The order of 2 forms of C₂H₄N₂, by two-sided energy bounds

A. Formaldazine, C₂H₄N₂, is the planar all-trans zigzag CH₂–N–N–CH₂, numbered 1 to 4 in that order. Its chain bonds lie in the yz plane at ±30° to +y, with the even atoms towards +z, and all its angles are 120°. Its bonds, and their symmetric copies, are C1–N2 = 1.27, N2–N3 = 1.37 and C–H = 1.09 Å. Its state is the lowest ¹Ag in C₂h, from π₁² π₂².
B. C₂H₄N₂ is the planar all-trans zigzag NH–CH–CH–NH, numbered 1 to 4 in that order. Its chain bonds lie in the yz plane at ±30° to +y, with the even atoms towards +z, and all its angles are 120°, with the zigzag continued by the H on N1 and the H on N4. Its bonds, and their symmetric copies, are N1–C2 = 1.27, C2–C3 = 1.47, N–H = 1.01 and C–H = 1.09 Å. Its state is the lowest ¹Ag in C₂h, from π₁² π₂².

At each geometry Ĥ is the Coulomb Hamiltonian of 4 π electrons (26 more are frozen) in 4 orbitals: the highest occupied π orbitals of restricted Hartree–Fock in cc-pVDZ, and the virtual combinations that complete the STO-3G π space by largest overlap. Its rounded integrals define a finite-basis problem, not the continuum one. Bound the energy differences, in mEh, from k Lanczos steps on each Hartree–Fock (HF) determinant. Bounds are rounded outwards. Widths are taken from the printed bounds; other table entries, intermediate steps and diagnostics use unrounded values.

As exceptions, Ritz differences, bounds on differences and percentages based on them come from bounds that are already rounded. The percentage after “at least” is rounded down.

Count each spectrum from its own HF energy (−186.895 Eh for A), so that the first Lanczos element is a₁ = 0. Later diagonal elements are a_k, and off-diagonal ones b_k. β is the second level rounded down, proved by an untimed Cholesky factorization of the whole matrix with its lowest state lifted. Percentages are the largest uncertified weights of excitations.
form | HF energy | states | second level | β | largest part of b₁² | b₁ | a₂ | b₂
A | 0 | 12 | 26% π₂² → π₃² | 306 | 42% π₁ π₂ → π₃ π₄ | 214.37 | 783.02 | 287.87
B | −37.12735 | 12 | 29% π₂² → π₃² | 308 | 43% π₁ π₂ → π₃ π₄ | 214.45 | 764.85 | 272.59

The lowest Ritz value U is an upper bound, and Temple's U − σ²/(β − U) a lower one. Lehmann's, the best from the same moments, is the lowest level after adding the diagonal element that makes β an eigenvalue. Take k = 2. For B, U = 764.85/2 − √(764.85²/4 + 214.45²) ≈ −56.02, with the residual σ = 272.59×56.02/√(214.45² + 56.02²) = 68.90, so Temple gives −56.02 − 68.90²/364.02 ≈ −69.1. Lehmann's extra element is 308 + 272.59²/(764.85 − 308 + 214.45²/308) = 430.6, which gives −67.4. For A, U = 783.02/2 − √(783.02²/4 + 214.37²) ≈ −54.85, with the residual σ = 287.87×54.85/√(214.37² + 54.85²) = 71.36, so Temple gives −54.85 − 71.36²/360.85 ≈ −69.0. Lehmann's extra element is 306 + 287.87²/(783.02 − 306 + 214.37²/306) = 438.1, which gives −67.0.

To enclose the difference between A and B (uncertified, 37.67), start from that of the HF energies, add a bound on the first one's correlation energy, and subtract the opposite bound on the second's. The correlation energies shown use Lehmann's bound:
k | ms | correlation, B | correlation, A | Ritz difference (no bound) | Temple | Lehmann | width/difference
1 | 0.3 | [−149.4, 0] | [−150.2, 0] | 37.1 | [−113.1, 186.6] | [−113.1, 186.6] | 8.0
2 | 0.6 | [−67.4, −56.0] | [−67.0, −54.8] | 38.3 | [24.1, 51.5] | [26.1, 49.8] | 0.63
3 | 0.8 | [−60.45, −59.54] | [−60.1, −58.8] | 37.87 | [36.36, 38.90] | [36.56, 38.78] | 0.059
4 | 1 | [−60.037, −59.944] | [−59.52, −59.40] | 37.67 | [37.521, 37.786] | [37.551, 37.765] | 0.0057
6 | 1 | [−60.014, −60.010] | [−59.467, −59.464] | 37.67 | [37.669, 37.680] | [37.670, 37.678] | 0.00021

Against the uncertified −60.0127 and −59.466, the printed upper bounds at k = 4 are off by 0.0687 and 0.066, which cancel to 0.0027 in their difference. In the enclosure they add, along with Lehmann's 0.0243 and 0.054, to 0.213 before its own rounding. The first row to prove that A lies above B is k = 2. Correlation within this space raises the difference by at least 1.4%.

form | largest weights (uncertified) | correlation, k = 6 | above B | kJ/mol | CCSD(T), kJ/mol
A | 92% RHF and 3.3% π₁ π₂ → π₃ π₄ | [−59.467, −59.464] | [37.670, 37.678] | [98.90, 98.93] | 86.2
B | 92% RHF and 3.3% π₁ π₂ → π₃ π₄ | [−60.014, −60.010] | 0 | 0 | 0

The last column, uncertified, correlates the valence electrons in all of cc-pVDZ. It puts A 13% below the middle of its interval, an effect of the small space that the bounds do not cover.